Casimir bounds for Cr₇ as a pair of butterflies sharing a body site

All 7 sites are Cr³⁺ (s = 3/2). H = Σ J Sᵢ·Sⱼ over 10 bonds (model values, cm⁻¹):
J = 16 on 1–4, 1–5, 2–4, 2–5, 2–6, 2–7, 3–6, 3–7
J = 10 on 1–2, 2–3
Bound E₀, the lowest of its 16,384 energies, by splitting H into solvable pieces.

Bounds are rounded outwards (lower ones down, upper ones up). Gaps, the slack and its shares come from the printed numbers.

If H is a sum of pieces, E₀ is at least the sum of their lowest eigenvalues. S(A) sums the spins on the sites A, so S(A)² = Σ s(s+1) + 2Σ Sᵢ·Sⱼ. Two such spins of sizes a and b, coupled to c (written a ⊗ b → c), have S(A)·S(B) = [c(c+1) − a(a+1) − b(b+1)]/2. Images are under the 8 symmetries generated by (6 7), (4 5) and (1 3)(4 6)(5 7).

Minimizing each bond, E₀ ≥ −2×10×(3/2)×(3/2 + 1) − 8×16×(3/2)×(3/2 + 1) = −555. That would need S₂·S(1,3…7) = −6×3.75 = −22.5, below its minimum −15.

A star is a site with some of its neighbours. A linear program shares the couplings among stars:
  16 S₂·S(4,5,6,7) ≥ −16×(3/2)×(6 + 1) = −168
  10 S₁·S(2,4,5) ≥ −10×(3/2)×(9/2 + 1) = −82.5; likewise S₃·S(2,6,7)
  6 S₁·S(4,5) ≥ −6×(3/2)×(3 + 1) = −36; likewise S₃·S(6,7)
Pairs in several pieces get their full J: 10 + 6 = 16 on 1–4 (and pairs equivalent by symmetry). So E₀ ≥ −168 − 2×82.5 − 2×36 = −405. No weights do better: ⟨Sᵢ·Sⱼ⟩ = −2.25 on 1–2, 2–3; −3 on 1–4, 1–5, 3–6, 3–7; −2.625 on 2–4, 2–5, 2–6, 2–7 obeys all such inequalities at this energy. But it makes S(1,2,4)² = 11.25 + 2×(−2.25 − 3 − 2.625) = −4.5, below its minimum 0.75.

Adding triangles:
  11 S₂·S(4,5,6,7) ≥ −11×(3/2)×(6 + 1) = −115.5
  11 S₁·S(4,5) ≥ −11×(3/2)×(3 + 1) = −66; likewise S₃·S(6,7)
  2.5 S(1,2,4)² ≥ 2.5×(1/2)×(3/2) = 1.875; likewise S(1,2,5)², S(2,3,6)² and S(2,3,7)²
Pairs in several pieces get their full J: 2×5 = 10 on 1–2; 11 + 5 = 16 on 1–4, 2–4 (and pairs equivalent by symmetry). Subtract the squares' s(s+1) terms, 30×3.75 = 112.5. So E₀ ≥ −115.5 − 2×66 + 4×1.875 − 112.5 = −352.5. Bicliques such as S(1,2)·S(4,5) gain nothing.

S(A)², S(B)² and S(A)·S(B) commute, so mixed pieces are solvable too, bonded or not:
  4 S₂·S(1,3…7) + (3/4) S(1,3…7)² is least at 3/2 ⊗ 4 → 5/2: 4×(−15/2) + (3/4)×20 = −15
  −(3/2) S(1,4,5)·S(3,6,7) + (5/8) S(1,4,5)² + (5/8) S(3,6,7)² is least at 9/2 ⊗ 9/2 → 9: −(3/2)×(81/4) + (5/8)×(99/4) + (5/8)×(99/4) = 9/16
  6 S₂·S(1,4,5,6,7) + (33/40) S(1,4,5,6,7)² is least at 3/2 ⊗ 9/2 → 3: 6×(−33/4) + (33/40)×(99/4) = −4653/160 [2 images]
  −(33/20) S₄·S(3,6,7) + (1/2) S(3,6,7)² is least at 3/2 ⊗ 3/2 → 3: −(33/20)×(9/4) + (1/2)×(15/4) = −147/80 [4 images]
  (48/5) S₁·S(4,5) − (161/40) S(4,5)² is least at 3/2 ⊗ 3 → 3/2: (48/5)×(−6) − (161/40)×12 = −1059/10 [2 images]
Pairs in several pieces get their full J: 6 + 4 = 10 on 1–2; 3/2 − 3/2 = 0 on 1–3; 48/5 + 33/20 + 3/2 + 5/4 + 2×1 = 16 on 1–4; 33/20 + 3/2 − 3/2 − 33/20 = 0 on 1–6; 2×6 + 4 = 16 on 2–4; 2×33/20 + 3/2 + 5/4 + 2×1 − 161/20 = 0 on 4–5; 2×33/20 + 3/2 − 3/2 − 2×33/20 = 0 on 4–6 (and pairs equivalent by symmetry). Subtract the squares' s(s+1) terms, (32/5)×(15/4) = 24. So E₀ ≥ −15 + 9/16 − 2×4653/160 − 4×147/80 − 2×1059/10 − 24 = −1263/4.

Any state's mean energy bounds E₀ from above. A collinear state with 4, 5, 6, 7 down frustrates 1–2, 2–3 and gives −8×36 + 2×22.5 = −243. In a coupled state Sᵢ acts as gᵢS(A) (projection theorem), with g = 1 at first. Joining A to B adds the energy K times the product S(A)·S(B), where K = Σ J gᵢgⱼ over the bonds between them:
  Align S(4,5) to 3: g = 1/2.
  Align S(6,7) to 3: g = 1/2.
  S₃ with S(6,7), 3/2 ⊗ 3 → 3/2: product (3.75 − 3.75 − 12)/2 = −6, K = 2×16×(1/2) = 16, energy −96; g scales by (3.75 − 6)/3.75 = −3/5 and 8/5.
  S₁ with S(4,5), 3/2 ⊗ 3 → 3/2: product (3.75 − 3.75 − 12)/2 = −6, K = 2×16×(1/2) = 16, energy −96; g scales by (3.75 − 6)/3.75 = −3/5 and 8/5.
  S(1,4,5) with S(3,6,7), 3/2 ⊗ 3/2 → 3: product (12 − 3.75 − 3.75)/2 = 2.25, K = 0, energy 0; g scales by 1/2 and 1/2.
  S(1,3…7) with S₂, 3 ⊗ 3/2 → 3/2: product (3.75 − 12 − 3.75)/2 = −6, K = 2×10×(−3/10) + 4×16×(2/5) = 19.6, energy −117.6.
So E₀ ≤ −2×96 − 117.6 = −309.6, with S = 3/2.

method | certified E₀ | relative gap to −310.84
10 bonds | ≥ −555.00 | 79%
+ 69 stars | ≥ −405.00 | 30%
+ 4 triangles | ≥ −352.50 | 13%
+ 2 bicliques | ≥ −352.50 | 13%
10 pieces as above | ≥ −315.75 | 1.6%
SDP, ⟨O†O⟩ ≥ 0 for O linear in the spins (7 moments, <0.1 s) | ≥ −405.01 | 30%
SDP, O quadratic (61 moments, <0.1 s) | ≥ −311.10 | 0.084%
collinear | ≤ −243.00 | 22%
coupled | ≤ −309.60 | 0.40%
diagonalization (blocks ≤ 426, 0.1 s) | −310.85 to −310.84 | 0

Uncertified ⟨Sᵢ·Sⱼ⟩, averaged over images, in the ground state (coupled state in brackets): 1.98 (1.80) on 1–2, −2.99 (−3.00) on 1–4, −2.49 (−2.40) on 2–4. The last split's slack, −310.84 + 315.75 = 4.91, divides among its pieces by how far their means in that state (from unrounded correlations) exceed their minima:
piece | mean | minimum | share with images
−1.65 S₄·S(3,6,7) + 0.5 S(3,6,7)² | −1.34 | −1.8375 | 41%
6 S₂·S(1,4,5,6,7) + 0.825 S(1,4,5,6,7)² | −28.35 | −4653/160 | 30%
−1.5 S(1,4,5)·S(3,6,7) + 0.625 S(1,4,5)² + 0.625 S(3,6,7)² | 1.47 | 0.5625 | 18%
9.6 S₁·S(4,5) − 4.025 S(4,5)² | −105.63 | −105.9 | 11%
4 S₂·S(1,3…7) + 0.75 S(1,3…7)² | −14.9997 | −15 | <0.5%

Diagonalization finds S = 3/2 for the ground state. It puts other total spins, led by 5/2, above −287.39, so at least 23.45 cm⁻¹ higher.